Ground-state bootstrap of a Kerr oscillator with two- and three-photon driving

A bosonic mode a has, with no cut-off on the number of quanta,
  H = a†²a² − 4a†a − (a†² + a²) − 0.5(a†³ + a³).
Bound its lowest eigenvalue E₀ on both sides.

Bounds, including derived ones, are rounded outwards (lower ones down, upper ones up). Widths and growth factors come from the printed numbers, and keep two significant digits.

Means are taken in a ground state, averaged over complex conjugation, so they are real. The equation of motion is
  [a, H] = 2a†a² − 1.5a†² − 2a† − 4a
For y(m, n) = ⟨a†ᵐaⁿ⟩, stationarity is the recursion
  2(m − n) y(m + 1, n + 1) + 1.5n y(m + 2, n − 1) − 1.5m y(m − 1, n + 2) + 2n y(m + 1, n − 1) + (m − n)(m + n − 5) y(m, n) − 2m y(m − 1, n + 1) + 1.5n(n − 1) y(m + 1, n − 2) − 1.5m(m − 1) y(m − 2, n + 1) + n(n − 1) y(m, n − 2) − m(m − 1) y(m − 2, n) + 0.5n(n − 2)(n − 1) y(m, n − 3) − 0.5m(m − 2)(m − 1) y(m − 3, n) = 0
Some of its first cases, as ⟨[O, H]⟩ = 0, are
  O = a: 2⟨a†a²⟩ − 1.5⟨a²⟩ − 6⟨a⟩ = 0
  O = a²: 4⟨a†a³⟩ − 3⟨a†a²⟩ − 6⟨a²⟩ − 4⟨a†a⟩ − 3⟨a⟩ − 2 = 0
  O = a†a²: 2⟨a†²a³⟩ + 1.5⟨a⁴⟩ − 3⟨a†a³⟩ + 2⟨a³⟩ − 6⟨a†a²⟩ − 3⟨a²⟩ − 2⟨a⟩ = 0
  O = a³: 6⟨a†a⁴⟩ − 4.5⟨a†²a²⟩ − 6⟨a³⟩ − 6⟨a†a²⟩ − 9⟨a†a⟩ − 6⟨a⟩ − 3 = 0
No operator lowers the ground energy, so ⟨O†[H, O]⟩ ≥ 0:
  O = a: −2⟨a†²a²⟩ + 1.5⟨a³⟩ + 2⟨a²⟩ + 4⟨a†a⟩ ≥ 0
  O = a†: 2⟨a†²a²⟩ − 1.5⟨a³⟩ − 2⟨a²⟩ − 4 ≥ 0
  O = a†a: 4.5⟨a³⟩ + 4⟨a²⟩ ≥ 0
  O = a²: −4⟨a†³a³⟩ + 3⟨a†a⁴⟩ + 4⟨a†a³⟩ + 6⟨a†²a²⟩ + 3⟨a³⟩ + 2⟨a²⟩ ≥ 0
  O = a†²: 4⟨a†³a³⟩ − 3⟨a†a⁴⟩ − 4⟨a†a³⟩ + 18⟨a†²a²⟩ − 9⟨a³⟩ − 10⟨a²⟩ − 12 ≥ 0

By themselves, squares O†O with O above degree 2 add nothing, since their leading terms can't cancel. They count in the rows that impose both ⟨O†O⟩ ≥ 0 and ⟨O†[H, O]⟩ ≥ 0. The table has the least and greatest ⟨H⟩ that the constraints allow, for all O up to a degree, from exactly checked semidefinite duals. The width between them is relative to 0.0804, the best upper bound's gain over the best coherent state, whose energy is about −16.3060.

constraints | free moments | lower | upper | width | seconds
squares only | 8 | −16.4252 | none | — | 0.009
both, degree 2 | 8 | −16.4148 | −3.1366 | 170 | 0.02
both, degree 3 | 11 | −16.386476 | −5.9279 | 130 | 0.04
both, degree 4 | 14 | −16.38641660 | −8.1593 | 100 | 0.06
both, degree 5 | 17 | −16.3864162470 | −16.2940 | 1.1 | 0.1
both, degree 6 | 20 | −16.3864162468 | −16.38641602 | 2.8×10⁻⁶ | 0.2
both, degree 7 | 23 | −16.3864162468 | −16.3864162467 | 1.2×10⁻⁹ | 0.7

A trial state with 70 oscillator states gives E₀ ≤ −16.3864162467. With constraints left out at degree 6, and a looser tolerance that alone can cost up to 9×10⁻¹⁰, each bound's distance from the opposite end of the best interval, [−16.3864162468, −16.3864162467], grows by the factor in brackets:

restriction | lower | upper
O above degree 2 only annihilates | −16.38724 (×8.2×10⁶) | −5.7240 (×4.7×10⁷)
O above degree 2 has at most one creation operator | −16.3864194 (×32000) | −8.2905 (×3.6×10⁷)
⟨O†[H, O]⟩ ≥ 0 only to degree 5, stationarity kept | −16.3864162473 (×6.0) | −16.386403 (×58)
⟨O†O⟩ only to degree 5 | −16.3864162471 (×4.0) | −16.38624 (×780)

With ⟨H⟩ at most the trial state's energy, the constraints bound other means, beside uncertified values.

mean of | certified at degree 6 | an optimum with squares only
a†a | [4.64338, 4.64339] | 4.65
a†²a² | [21.08033, 21.08034] | 21.03
a† + a | [4.30410, 4.30411] | 4.27
a†² + a² | [9.15559, 9.15560] | 9.10

The best coherent state, rounded to a = 2.1, gives E₀ ≤ −16.2729. The ratio ⟨a†²a²⟩/⟨a†a⟩² is in [0.9777, 0.9778], so the number distribution is narrower than Poisson's. The variance of a + a† is in [0.9169, 0.9172], below the vacuum's 1.